Free energy of the Ising antiferromagnet in a field on the honeycomb lattice

The infinite honeycomb lattice has sites A and B in each cell (x,y). The bonds are A–B, A–B(−1,0), A–B(0,−1) and their translates, where a bare letter means cell 0. Each site has a spin + or −, and δᵢⱼ is 1 for equal spins and 0 otherwise, while uᵢ is 1 for + and 0 for −. The Boltzmann weight has a factor (2/5)^δᵢⱼ for each bond and 3^uᵢ for each site. Up to a shift of the energy's zero, that is H = −ΣJσᵢσⱼ − hΣσᵢ with βJ = −0.458 and βh = 0.549. Z sums these weights on a box of N sites with free boundaries. Bound p = lim (ln Z)/N, which is −βf per site.

Bounds are rounded outwards (lower ones down, upper ones up). Gaps and percentages come from the printed numbers.

Give the states +, − independent probabilities (13/14, 1/14) on A; (2/9, 7/9) on B. By Gibbs–Bogoliubov, p is at least any state's entropy plus its mean log weight, here 0.3935 + (11/28) ln(2/5) + 0.5754 ln 3, so p ≥ 0.6656.

Order the sites by y, then x, then letter, and write the weight as a product of one factor W per site, which depends on that site and on a few earlier ones, its shield. Summing over the last site turns its W into a number R(shield), and so on backwards, so each site multiplies Z by between min R and max R. Moving a positive factor from some sites in one W to their translates in another leaves p unchanged, and can make R more even. Each site is numbered 0, and its shield 1, 2, … is the first k of its list, but always includes those before the semicolon, with which it interacts.
A: B(−1,0), B(0,−1); B(1,−1), B(2,−1), B(3,−1), B(−2,0), B(4,−1), B(−3,0), B(5,−1), B(−4,0)
B: A; B(1,−1), B(−1,0), B(2,−1), B(3,−1), B(−2,0), B(4,−1), B(−3,0), B(5,−1), B(−4,0)

With nothing moved, only the sites that interact with site 0 matter.
A: W = (2/5)^(δ₀₁ + δ₀₂) · 3^u₀, so R(++) = 12/25 + 1 = 37/25, R(+−) = R(−+) = 6/5 + 2/5 = 8/5, R(−−) = 3 + 4/25 = 79/25.
B: W = (2/5)^δ₀₁ · 3^u₀, so R(+) = 6/5 + 1 = 11/5, R(−) = 3 + 2/5 = 17/5.
Hence 37/25 × 11/5 ≤ e^(2p) ≤ 79/25 × 17/5, and 0.590 ≤ p ≤ 1.188.

At k = 1, move factors from 1 of A to 0 of B; 2 of A to 0 of B and 1 of B to 0 of A.
A: W = (2/5)^(δ₀₁ + δ₀₂) · 3^u₀ · (4/3)^(u₁ + u₂) · (4/5)^u₀, so R(++) = 0.68267 + 1.77778 ≈ 2.460, R(+−) = R(−+) = 1.280 + 0.533 = 1.813, R(−−) = 2.400 + 0.160 = 2.560.
B: W = (2/5)^δ₀₁ · 3^u₀ · (3/4)^(2u₀) · (5/4)^u₁, so R(+) = 27/32 + 5/4 = 67/32, R(−) = 27/16 + 2/5 = 167/80.
Hence, rounding outwards, 1.813 × 167/80 ≤ e^(2p) ≤ 2.560 × 67/32, and 0.665 ≤ p ≤ 0.840.

At k = 2, move factors from 1,2 of A to 0,2 of B; 1 of A to 0 of B; 2 of A to 0 of B; 1 of B to 0 of A and 2 of B to 0 of B.
A: W = (2/5)^(δ₀₁ + δ₀₂) · 3^u₀ · (13/18)^δ₁₂ · (19/14)^(u₁ + u₂) · (19/24)^u₀, so R(++) = 0.5055 + 1.3302 ≈ 1.836, R(+−) = R(−+) = 1.289 + 0.543 = 1.832, R(−−) = 1.715 + 0.116 = 1.831.
B: W = (2/5)^δ₀₁ · 3^u₀ · (18/13)^δ₀₂ · (14/19)^(2u₀) · (24/19)^u₁ · (14/13)^(u₀ − u₂), so R(++) = 1.1395 + 1.1729 ≈ 2.312, R(+−) = 0.886 + 1.749 = 2.635, R(−+) = 2.2553 + 0.3714 ≈ 2.627, R(−−) = 1.754 + 0.554 = 2.308.
Hence, rounding outwards, 1.830 × 2.307 ≤ e^(2p) ≤ 1.836 × 2.636, and 0.720 ≤ p ≤ 0.789.

At k = 3, move factors from 1,2 of A to 0,2 of B; 1,2 of B to 0,3 of A; 1 of A to 0 of B; 2 of A to 0 of B; 1 of B to 0 of A and 2 of B to 0 of B.
A: W = (2/5)^(δ₀₁ + δ₀₂) · 3^u₀ · (43/57)^δ₁₂ · (25/28)^δ₀₃ · (18/13)^(u₁ + u₂) · (17/21)^u₀, so R(+++) = 0.502 + 1.446 = 1.948, R(++−) = 0.562 + 1.291 = 1.853, R(+−+) = R(−++) = 1.201 + 0.554 = 1.755, R(+−−) = R(−+−) = 1.345 + 0.495 = 1.840, R(−−+) = 1.63579 + 0.12070 ≈ 1.756, R(−−−) = 1.832 + 0.108 = 1.940.
B: W = (2/5)^δ₀₁ · 3^u₀ · (57/43)^δ₀₂ · (28/25)^δ₁₂ · (13/18)^(2u₀) · (21/17)^u₁ · (18/17)^(u₀ − u₂), so R(+++) = R(++−) = 1.148 + 1.307 = 2.455, R(+−+) = R(+−−) = 0.819 + 1.637 = 2.456, R(−++) = R(−+−) = 2.074 + 0.378 = 2.452, R(−−+) = R(−−−) = 1.856 + 0.594 = 2.450.
Hence, rounding outwards, 1.754 × 2.449 ≤ e^(2p) ≤ 1.949 × 2.457, and 0.728 ≤ p ≤ 0.784.

Next, arbitrary moved factors are optimized for each side separately, the lower one by a local search. The upper bound is then the Markov entropy decomposition, which replaces the entropy per site by that of a site given its shield. Gaps are relative to Δ = p − 0.5552, the gain over uniformly random states, which is 0.201 at the midpoint of the best bounds.
k | shield states | p ≥ | p ≤ | gap/Δ | time
1 | 6 | 0.721 | 0.828 | 53% | 0.2 s
2 | 8 | 0.732 | 0.778 | 23% | 0.2 s
3 | 16 | 0.748 | 0.769 | 10% | 0.2 s
4 | 32 | 0.7538 | 0.7588 | 2.5% | 0.2 s
6 | 128 | 0.7559 | 0.7570 | 0.55% | 0.3 s
8 | 512 | 0.75633 | 0.75657 | 0.12% | 0.9 s
10 | 2,048 | 0.756424 | 0.756483 | 0.029% | 16 s

Adding B(2,−1) for A and B(2,−1) for B at k = 4 divides the gap by 4.2, while adding B(1,−1) for A and B(−1,0) for B at k = 3 removes 54% of it. The Bethe approximation, 0.7543, lies 1.1% of Δ below the best lower bound. At k = 8, the upper bound is 1.188 with nothing moved, 0.8275 with one-site factors, 0.75961 with pairs, 0.75662 with triples, 0.75658 with four-site factors and 0.75657 with all.

The local distribution that attains the k = 10 upper bound has, uncertified, ⟨δᵢⱼ⟩ = 0.312 and ⟨uᵢ⟩ = 0.584, against 0.262 and 0.575 in the product state. With the weight 3^(uᵢ) changed to w^(uᵢ), w = 50/17 gives p ≤ 0.744930 and w = 153/50 gives p ≤ 0.768068. As p is convex in ln w, with slope ⟨uᵢ⟩, chords to p ≥ 0.756424 prove 0.5804 ≤ ⟨uᵢ⟩ ≤ 0.5881, averaged over sites.